# Anderson's bound from overlapping clusters, with boundary terms: one Cl–O σ bond and three lone pairs of methyl hypochlorite with its O–Cl bond stretched to 2.30 Å

Methyl hypochlorite (CH₃ClO, SMILES COCl), with its O–Cl bond stretched from 1.71 to 2.30 Å. Its heavy atoms lie in the xy plane. We keep 8 electrons in 5 atom-centred combinations of RHF/6-31G* orbitals, and freeze the other 26. They are 1 = pz(O), 2 = p(O→Cl), 3 = p(Cl→O), 4 = p(Cl), 5 = pz(Cl). Only the Coulomb integrals (pp|qq) and the larger exchange integrals (pq|pq) are kept, and the mean field of the others is included in h. Off-diagonal elements of h that are smaller than 30 millihartree are dropped.

H = Σ h_pq E_pq + ½ Σ (pq|rs) (E_pq E_rs − δ_qr E_ps), where E_pq = a†_p↑ a_q↑ + a†_p↓ a_q↓. It is defined by these rounded integrals, in units of 5 millihartree, with h_pq = h_qp and (pq|rs) = (qp|rs) = (rs|pq). Any others are zero.
h11 = −626, h22 = −638, h33 = −632, h44 = −609, h55 = −609, h23 = −21
(11|11) = 159, (11|22) = 142, (11|33) = 51, (11|44) = 43, (11|55) = 43, (22|22) = 159, (22|33) = 57, (22|44) = 46, (22|55) = 46, (33|33) = 107, (33|44) = 94, (33|55) = 94, (44|44) = 106, (44|55) = 94, (55|55) = 106
(12|12) = 8, (34|34) = 6, (35|35) = 6, (45|45) = 6

Proved bounds are rounded outwards, and the gaps between them come from the printed numbers. Means, estimates and other approximate numbers below are rounded one at a time, so a list of them can miss its exact total in the last digit, and one that shows as zero may just be small. The bounds and gains that are used to compare choices come from unrounded coefficients, so a proof with rounded ones can differ from them. Choices that are combined are tuned again together, so their gains do not simply add.

The aim is to bound the lowest energy E of 8 electrons from below. If H is a sum of terms H_c on small clusters, and each has the lowest level e_c, then every H_c − e_c is a sum of squares, and E ≥ Σ e_c. Let z1 = E_11 − 1 be the excess of electrons in orbital 1, S1 its spin, T12 = E_12 + E_21 a hop and P12 = (E_12² + E_21²)/2 a pair hop, and so on.

## A trial state

For an upper bound use a Gutzwiller state ψ. Start from the determinant with these molecular orbitals, given as unnormalized combinations of orbitals 1 to 5:
two electrons in each of (1, 0, 0, 0, 0), (0, 17, 20, 0, 0), (0, 0, 0, 1, 0) and (0, 0, 0, 0, 1)
Expand it in occupations of the original orbitals, and multiply each term by g_p for every doubly occupied p, with g = (1, 0.45, 0.45, 1, 1).
Summing exactly over its determinants gives ⟨z⟩ ≈ (1.00, −0.06, 0.06, 1.00, 1.00) and E ≤ −2914.97.

## Making H short-ranged

Choose a few clusters so that every hop and exchange integral lies in one, preferring those whose couplings are strong and share an orbital: A = {1, 2, 3}, B = {2, 3, 4}, C = {2, 3, 5} and D = {3, 4, 5}. We allow at most four clusters of three orbitals, and stop sooner if an extra one would add little in that respect.
In terms of the z, H has the constant −2417, the linear terms −271.5 z1 − 271.5 z2 − 288.5 z3 − 285 z4 − 285 z5, and the repulsion ½ Σ J_pq z_p z_q, with J_pq = (pp|qq) − ½ (pq|pq) for p ≠ q and J_pp = (pp|pp). An exchange integral also contributes (pq|pq)(P_pq − 2 S_p·S_q). The repulsion reaches beyond the clusters, so split it into a part that fits inside them and a long-ranged part W(z) that is a sum of squares when the charges add up to zero. The more is kept inside, the less is lost with W. Tuned numerically for clusters that share each term equally, and rounded, the part inside is
−4.6 z1² + 18 z2² + 17.6 z3² − 1.1 z4² − 1.1 z5² − 3.9 z1 z2 − 1.9 z1 z3 − 0.8 z2 z3 − 7.5 z2 z4 − 7.5 z2 z5 + 5.1 z3 z4 + 5.1 z3 z5 − 9.9 z4 z5
Exact elimination shows that the rest, W, is nonnegative for charges that add up to zero. So W(z − m) ≥ 0 for m = (1, −0.1, 0.1, 1, 1), which is near ⟨z⟩ and has the same sum as z. Dropping that square leaves W(z) − W(z − m), which has at most a constant and terms that are linear in z. Since Σ z = 3, we can also take a tuned chemical potential μ = −24.3 from every linear term and put it in the constant, which matters because the number of electrons in a cluster is not fixed. Then
H ≥ −2867.076 − 1.9 z1 − 4.82 z2 − 38.1 z3 − 5.36 z4 − 5.36 z5 − 4.6 z1² + 18 z2² + 17.6 z3² − 1.1 z4² − 1.1 z5² − 3.9 z1 z2 − 1.9 z1 z3 − 0.8 z2 z3 − 7.5 z2 z4 − 7.5 z2 z5 + 5.1 z3 z4 + 5.1 z3 z5 − 9.9 z4 z5 − 16 S1·S2 + 8 P12 − 21 T23 − 12 S3·S4 + 6 P34 − 12 S3·S5 + 6 P35 − 12 S4·S5 + 6 P45

## Equal shares

Divide each term about equally among the clusters that contain it:
HA = −1.9 z1 − 1.6 z2 − 9.5 z3 − 4.6 z1² + 6 z2² + 4.4 z3² − 3.9 z1 z2 − 16 S1·S2 + 8 P12 − 1.9 z1 z3 − 0.3 z2 z3 − 7 T23
HB = −1.6 z2 − 9.5 z3 − 2.7 z4 + 6 z2² + 4.4 z3² − 0.6 z4² − 0.3 z2 z3 − 7 T23 − 7.5 z2 z4 + 2.5 z3 z4 − 6 S3·S4 + 3 P34
HC = −1.62 z2 − 9.5 z3 − 2.7 z5 + 6 z2² + 4.4 z3² − 0.6 z5² − 0.2 z2 z3 − 7 T23 − 7.5 z2 z5 + 2.5 z3 z5 − 6 S3·S5 + 3 P35
HD = −9.6 z3 − 2.66 z4 − 2.66 z5 + 4.4 z3² − 0.5 z4² − 0.5 z5² + 2.6 z3 z4 − 6 S3·S4 + 3 P34 + 2.6 z3 z5 − 6 S3·S5 + 3 P35 − 9.9 z4 z5 − 12 S4·S5 + 6 P45

| cluster | lowest level, rounded down, with its three best numbers of electrons |
| --- | --- |
| A | −14.04 with 2 (singlet); −17.71 with 4 (singlet); −17.7 with 5 (doublet) |
| B | −12.99 with 2 (singlet); −13.11 with 4 (singlet); −13.16 with 5 (doublet) |
| C | −13.04 with 2 (singlet); −13.14 with 4 (singlet); −13.17 with 5 (doublet) |
| D | −16.38 with 2 (singlet); −16.22 with 5 (doublet); −16.22 with 6 (singlet) |

So E ≥ −2867.076 − 17.71 − 13.16 − 13.17 − 16.38 = −2927.496.

## Where the clusters disagree

The bound can be low because we dropped a square, or because the separate ground states of the clusters fail to fit together into one state of all the electrons. To fit, they must at least agree about the orbitals that they share. We compare seven types of operator on those orbitals: charges, squared charges, products of charges, hops, spin couplings, pair hops and hops times charges, by which we mean (z_p + z_q) T_pq. Here are the means in those ground states, for up to three operators of each type, on which they differ most.

| operator | in each cluster | in ψ |
| --- | --- | --- |
| z2 | −0.21 in A, 0.52 in B, 0.52 in C | −0.06 |
| z4 | 1.00 in B, −0.99 in D | 1.00 |
| z5 | 1.00 in C, −0.99 in D | 1.00 |
| z2² | 0.45 in A, 0.52 in B, 0.52 in C | 0.18 |
| z3² | 0.45 in A, 0.48 in B, 0.48 in C, 1.00 in D | 0.18 |
| z2 z3 | −0.34 in A, 0.00 in B, 0.00 in C | −0.18 |
| T23 | 1.75 in A, 1.00 in B, 1.00 in C | 1.50 |
| S2·S3 | −0.41 in A, 0.00 in B, 0.00 in C | −0.62 |
| P23 | 0.30 in A, 0.00 in B, 0.00 in C | 0.17 |
| (z2 + z3) T23 | 0.00 in A, 1.00 in B, 1.00 in C | 0.00 |
| z3 z4 | 0.48 in B, −0.99 in D | 0.06 |
| P34 | 0.00 in B, −0.13 in D | 0.00 |
| z3 z5 | 0.48 in C, −0.99 in D | 0.06 |
| P35 | 0.00 in C, −0.13 in D | 0.00 |

Adding x times an operator to one cluster and taking it from another leaves the sum unchanged. To first order it raises the bound by x times the difference of the means, so it should be added where its mean is larger. But that holds only until another level of a cluster becomes its lowest, which can be almost at once, as tuning μ tends to leave two levels nearly tied. So the means are only a guide. Even operators that aren't in H can be moved.

Here is the bound when some types of operator may be moved in the best way, with μ and the split of the repulsion tuned again each time (computed, not proved). With exactly equal shares it is about −2927.20, and all the types together would give about −2915.08. To find which of them matter, add them one at a time, best first. Stop at four, or once all the rest would gain less than 1 millihartree or 8% of the remaining gap to the upper bound. Besides rounding, two things can make a proof fall short of these bounds: its tuning favours small coefficients, and leaves W a safety margin.

Alone: charges, −2915.63; squared charges, −2924.73; products of charges, −2927.09; hops, −2927.02; spin couplings, −2926.92; pair hops, −2927.02; hops times charges, −2927.16. Take the charges.

Adding next: squared charges, −2915.08; products of charges, −2915.59; hops, −2915.63; spin couplings, −2915.59; pair hops, −2915.62; hops times charges, −2915.59. Take the squared charges.

## A second bound

Tuned again for that choice, and rounded, the part inside is
53.5 z1² + 44.3 z2² + 18.4 z3² + 10.7 z4² + 10.7 z5² + 78.4 z1 z2 − 8.1 z1 z3 − 13.2 z2 z3 − 17 z2 z4 − 17 z2 z5 + 27 z3 z4 + 27 z3 z5 + 6.5 z4 z5
Exact elimination shows that the new W is also nonnegative for charges that add up to zero. With the same m, and μ = −28.3,
H ≥ −2783.151 − 105.25 z1 − 57.62 z2 − 73.1 z3 − 44.5 z4 − 44.5 z5 + 53.5 z1² + 44.3 z2² + 18.4 z3² + 10.7 z4² + 10.7 z5² + 78.4 z1 z2 − 8.1 z1 z3 − 13.2 z2 z3 − 17 z2 z4 − 17 z2 z5 + 27 z3 z4 + 27 z3 z5 + 6.5 z4 z5 − 16 S1·S2 + 8 P12 − 21 T23 − 12 S3·S4 + 6 P34 − 12 S3·S5 + 6 P35 − 12 S4·S5 + 6 P45

Letting the charges and squared charges move, and rounding, gives
HA = −105.25 z1 − 78.1 z2 + 2.6 z3 + 53.5 z1² + 20.8 z2² + 0.9 z3² + 78.4 z1 z2 − 16 S1·S2 + 8 P12 − 8.1 z1 z3 − 4.4 z2 z3 − 7 T23
HB = 10.2 z2 − 24.1 z3 − 19.2 z4 + 11.7 z2² + 8.5 z3² + 5.4 z4² − 4.4 z2 z3 − 7 T23 − 17 z2 z4 + 13.5 z3 z4 − 6 S3·S4 + 3 P34
HC = 10.28 z2 − 24.1 z3 − 19.2 z5 + 11.8 z2² + 8.5 z3² + 5.4 z5² − 4.4 z2 z3 − 7 T23 − 17 z2 z5 + 13.5 z3 z5 − 6 S3·S5 + 3 P35
HD = −27.5 z3 − 25.3 z4 − 25.3 z5 + 0.5 z3² + 5.3 z4² + 5.3 z5² + 13.5 z3 z4 − 6 S3·S4 + 3 P34 + 13.5 z3 z5 − 6 S3·S5 + 3 P35 + 6.5 z4 z5 − 12 S4·S5 + 6 P45

| cluster | lowest level, rounded down, with its three best numbers of electrons |
| --- | --- |
| A | −56.39 with 3 (doublet); −58.15 with 4 (triplet); −58.2 with 5 (doublet) |
| B | −18.18 with 2 (singlet); −20.23 with 4 (singlet); −20.23 with 5 (doublet) |
| C | −18.16 with 2 (singlet); −20.22 with 4 (singlet); −20.18 with 5 (doublet) |
| D | −33.58 with 4 (singlet); −33.5 with 5 (doublet); −33.5 with 6 (singlet) |

So E ≥ −2783.151 − 58.2 − 20.23 − 20.22 − 33.58 = −2915.381.

The lower bound is at most 0.42 below the upper bound. Evaluating each nonnegative part in ψ shows where that slack lies.

| part | slack |
| --- | --- |
| the dropped square W(z − m) | 0.02 |
| cluster A, above its lowest level | 0.20 |
| cluster B, above its lowest level | 0.02 |
| cluster C, above its lowest level | 0.03 |
| cluster D, above its lowest level | 0.14 |
| rounding of the total and of the rows above | 0.01 |

## Result

So, rounding outwards, −2915.39 ≤ E ≤ −2914.97 is proved for this Hamiltonian. The window is 0.42 wide (about 2.1 millihartree). Diagonalizing in floating point gives E ≈ −2915.08, which isn't part of the proof.

# The same method for one Cl–O σ bond and three lone pairs of methyl hypochlorite with its O–Cl bond stretched to 3.25 Å

Methyl hypochlorite (CH₃ClO, SMILES COCl), with its O–Cl bond stretched from 1.71 to 3.25 Å. Its heavy atoms lie in the xy plane. We keep 8 electrons in 5 atom-centred combinations of RHF/6-31G* orbitals, and freeze the other 26. They are 1 = pz(O), 2 = p(O→Cl), 3 = p(Cl→O), 4 = p(Cl), 5 = pz(Cl). Only the Coulomb integrals (pp|qq) and the larger exchange integrals (pq|pq) are kept, and the mean field of the others is included in h.

H = Σ h_pq E_pq + ½ Σ (pq|rs) (E_pq E_rs − δ_qr E_ps), where E_pq = a†_p↑ a_q↑ + a†_p↓ a_q↓. It is defined by these rounded integrals, in units of 5 millihartree, with h_pq = h_qp and (pq|rs) = (qp|rs) = (rs|pq). Any others are zero.
h11 = −550, h22 = −534, h33 = −568, h44 = −570, h55 = −571, h23 = −7
(11|11) = 161, (11|22) = 138, (11|33) = 35, (11|44) = 31, (11|55) = 31, (22|22) = 147, (22|33) = 37, (22|44) = 32, (22|55) = 32, (33|33) = 99, (33|44) = 91, (33|55) = 91, (44|44) = 105, (44|55) = 93, (55|55) = 105
(12|12) = 7, (34|34) = 6, (35|35) = 6, (45|45) = 6

The aim is to bound the lowest energy E of 8 electrons from below.

## A trial state

For an upper bound use a Gutzwiller state ψ. Start from the determinant with these molecular orbitals, given as unnormalized combinations of orbitals 1 to 5:
two electrons in each of (1, 0, 0, 0, 0), (0, 3, 5, 0, 0), (0, 0, 0, 1, 0) and (0, 0, 0, 0, 1)
Expand it in occupations of the original orbitals, and multiply each term by g_p for every doubly occupied p, with g = (1, 0.2, 0.2, 1, 1).
Summing exactly over its determinants gives ⟨z⟩ ≈ (1.00, −0.05, 0.05, 1.00, 1.00) and E ≤ −2651.39.

## Making H short-ranged

Choose a few clusters so that every hop and exchange integral lies in one, preferring those whose couplings are strong and share an orbital: A = {1, 2, 3}, B = {2, 3, 4}, C = {2, 3, 5} and D = {3, 4, 5}. We allow at most four clusters of three orbitals, and stop sooner if an extra one would add little in that respect.
In terms of the z, H has the constant −2194.5, the linear terms −238 z1 − 225 z2 − 270.5 z3 − 276.5 z4 − 277.5 z5, and the repulsion ½ Σ J_pq z_p z_q, with J_pq = (pp|qq) − ½ (pq|pq) for p ≠ q and J_pp = (pp|pp). An exchange integral also contributes (pq|pq)(P_pq − 2 S_p·S_q). The repulsion reaches beyond the clusters, so split it into a part that fits inside them and a long-ranged part W(z) that is a sum of squares when the charges add up to zero. Tuned numerically for clusters that share each term equally, and rounded, the part inside is
12.2 z1² + 7.6 z2² + 15.6 z3² − 5.5 z4² − 6 z5² + 0.4 z1 z2 − 6.1 z1 z3 − 5.7 z2 z3 − 1.4 z2 z4 − 1.4 z2 z5 + 4 z3 z4 + 4 z3 z5 − 5.5 z4 z5
Exact elimination shows that the rest, W, is nonnegative for charges that add up to zero. So W(z − m) ≥ 0 for m = (1, 0, 0, 1, 1), which is near ⟨z⟩ and has the same sum as z. Dropping that square leaves W(z) − W(z − m), which has at most a constant and terms that are linear in z. Since Σ z = 3, we can also take a tuned chemical potential μ = −29.7 from every linear term and put it in the constant, which matters because the number of electrons in a cluster is not fixed. Then
H ≥ −2625.9 − 9.7 z1 + 5.6 z2 − 31.7 z3 − 4.3 z4 − 4.3 z5 + 12.2 z1² + 7.6 z2² + 15.6 z3² − 5.5 z4² − 6 z5² + 0.4 z1 z2 − 6.1 z1 z3 − 5.7 z2 z3 − 1.4 z2 z4 − 1.4 z2 z5 + 4 z3 z4 + 4 z3 z5 − 5.5 z4 z5 − 14 S1·S2 + 7 P12 − 7 T23 − 12 S3·S4 + 6 P34 − 12 S3·S5 + 6 P35 − 12 S4·S5 + 6 P45

## Equal shares

Divide each term about equally among the clusters that contain it:
HA = −9.7 z1 + 1.9 z2 − 7.9 z3 + 12.2 z1² + 2.5 z2² + 3.9 z3² + 0.4 z1 z2 − 14 S1·S2 + 7 P12 − 6.1 z1 z3 − 1.9 z2 z3 − 2.3 T23
HB = 1.9 z2 − 7.9 z3 − 2.1 z4 + 2.5 z2² + 3.9 z3² − 2.8 z4² − 1.9 z2 z3 − 2.3 T23 − 1.4 z2 z4 + 2 z3 z4 − 6 S3·S4 + 3 P34
HC = 1.8 z2 − 7.9 z3 − 2.1 z5 + 2.6 z2² + 3.9 z3² − 3 z5² − 1.9 z2 z3 − 2.4 T23 − 1.4 z2 z5 + 2 z3 z5 − 6 S3·S5 + 3 P35
HD = −8 z3 − 2.2 z4 − 2.2 z5 + 3.9 z3² − 2.7 z4² − 3 z5² + 2 z3 z4 − 6 S3·S4 + 3 P34 + 2 z3 z5 − 6 S3·S5 + 3 P35 − 5.5 z4 z5 − 12 S4·S5 + 6 P45

| cluster | lowest level, rounded down, with its three best numbers of electrons |
| --- | --- |
| A | −5.79 with 3 (doublet); −7.98 with 4 (singlet); −7.95 with 5 (doublet) |
| B | −7.86 with 2 (singlet); −7.88 with 3 (doublet); −7.8 with 5 (doublet) |
| C | −8.12 with 3 (doublet); −8.09 with 4 (singlet); −8.07 with 5 (doublet) |
| D | −15.45 with 2 (singlet); −15.6 with 5 (doublet); −15.7 with 6 (singlet) |

So E ≥ −2625.9 − 7.98 − 7.88 − 8.12 − 15.7 = −2665.58.

## Where the clusters disagree

The bound can be low because we dropped a square, or because the separate ground states of the clusters fail to fit together into one state of all the electrons. Here are the means in those ground states, for up to three operators of each type, on which they differ most.

| operator | in each cluster | in ψ |
| --- | --- | --- |
| z2 | −0.84 in A, 0.02 in B, 0.02 in C | −0.05 |
| z4 | −0.86 in B, 1.00 in D | 1.00 |
| z5 | −0.86 in C, 1.00 in D | 1.00 |
| z2² | 0.91 in A, 0.04 in B, 0.04 in C | 0.06 |
| z3² | 0.91 in A, 0.96 in B, 0.96 in C, 1.00 in D | 0.06 |
| z2 z3 | −0.84 in A, 0.00 in B, 0.00 in C | −0.06 |
| T23 | 0.81 in A, 0.37 in B, 0.39 in C | 0.85 |
| S2·S3 | −0.07 in A, 0.00 in B, 0.00 in C | −0.71 |
| P23 | 0.05 in A, 0.00 in B, 0.00 in C | 0.04 |
| (z2 + z3) T23 | 0.00 in A, 0.26 in B, 0.28 in C | 0.00 |
| z3 z4 | −0.96 in B, 1.00 in D | 0.05 |
| P34 | −0.46 in B, 0.00 in D | 0.00 |
| z3 z5 | −0.96 in C, 1.00 in D | 0.05 |
| P35 | −0.46 in C, 0.00 in D | 0.00 |

Here is the bound when some types of operator may be moved in the best way, with μ and the split of the repulsion tuned again each time (computed, not proved). With exactly equal shares it is about −2665.32, and all the types together would give about −2651.59.

Alone: charges, −2651.76; squared charges, −2660.43; products of charges, −2662.96; hops, −2664.70; spin couplings, −2664.60; pair hops, −2665.21; hops times charges, −2665.23. Take the charges.

## A second bound

Tuned again for that choice, and rounded, the part inside is
40.1 z1² + 25 z2² + 45 z3² + 40.7 z4² + 38.8 z5² + 47 z1 z2 − 5 z1 z3 − 14.8 z2 z3 − 16.3 z2 z4 − 16.7 z2 z5 + 77.5 z3 z4 + 76.6 z3 z5 + 64.6 z4 z5
Exact elimination shows that the new W is also nonnegative for charges that add up to zero. With the same m, and μ = −15.4,
H ≥ −2394 − 79.8 z1 − 25.1 z2 − 193.2 z3 − 181.1 z4 − 178.3 z5 + 40.1 z1² + 25 z2² + 45 z3² + 40.7 z4² + 38.8 z5² + 47 z1 z2 − 5 z1 z3 − 14.8 z2 z3 − 16.3 z2 z4 − 16.7 z2 z5 + 77.5 z3 z4 + 76.6 z3 z5 + 64.6 z4 z5 − 14 S1·S2 + 7 P12 − 7 T23 − 12 S3·S4 + 6 P34 − 12 S3·S5 + 6 P35 − 12 S4·S5 + 6 P45

Letting the charges move, and rounding, gives
HA = −79.8 z1 − 48.8 z2 − 6.6 z3 + 40.1 z1² + 8.3 z2² + 11.3 z3² + 47 z1 z2 − 14 S1·S2 + 7 P12 − 5 z1 z3 − 4.9 z2 z3 − 2.3 T23
HB = 11.7 z2 − 49.7 z3 − 58 z4 + 8.3 z2² + 11.3 z3² + 20.4 z4² − 4.9 z2 z3 − 2.3 T23 − 16.3 z2 z4 + 38.8 z3 z4 − 6 S3·S4 + 3 P34
HC = 12 z2 − 49.2 z3 − 56.6 z5 + 8.4 z2² + 11.3 z3² + 19.4 z5² − 5 z2 z3 − 2.4 T23 − 16.7 z2 z5 + 38.3 z3 z5 − 6 S3·S5 + 3 P35
HD = −87.7 z3 − 123.1 z4 − 121.7 z5 + 11.1 z3² + 20.3 z4² + 19.4 z5² + 38.7 z3 z4 − 6 S3·S4 + 3 P34 + 38.3 z3 z5 − 6 S3·S5 + 3 P35 + 64.6 z4 z5 − 12 S4·S5 + 6 P45

| cluster | lowest level, rounded down, with its three best numbers of electrons |
| --- | --- |
| A | −40.71 with 4 (singlet); −40.71 with 5 (doublet); −38.4 with 6 (singlet) |
| B | −38.5 with 4 (triplet); −38.39 with 5 (doublet); −38.4 with 6 (singlet) |
| C | −38.16 with 4 (singlet); −38.07 with 5 (doublet); −38.1 with 6 (singlet) |
| D | −119.46 with 4 (singlet); −140.7 with 5 (doublet); −140.1 with 6 (singlet) |

So E ≥ −2394 − 40.71 − 38.5 − 38.16 − 140.7 = −2652.07.

The lower bound is at most 0.68 below the upper bound.

| part | slack |
| --- | --- |
| the dropped square W(z − m) | 0.07 |
| cluster A, above its lowest level | 0.05 |
| cluster B, above its lowest level | 0.10 |
| cluster C, above its lowest level | 0.09 |
| cluster D, above its lowest level | 0.37 |

## Result

So −2652.07 ≤ E ≤ −2651.39 is proved for this Hamiltonian. The window is 0.68 wide (about 3.4 millihartree). Diagonalizing in floating point gives E ≈ −2651.59, which isn't part of the proof.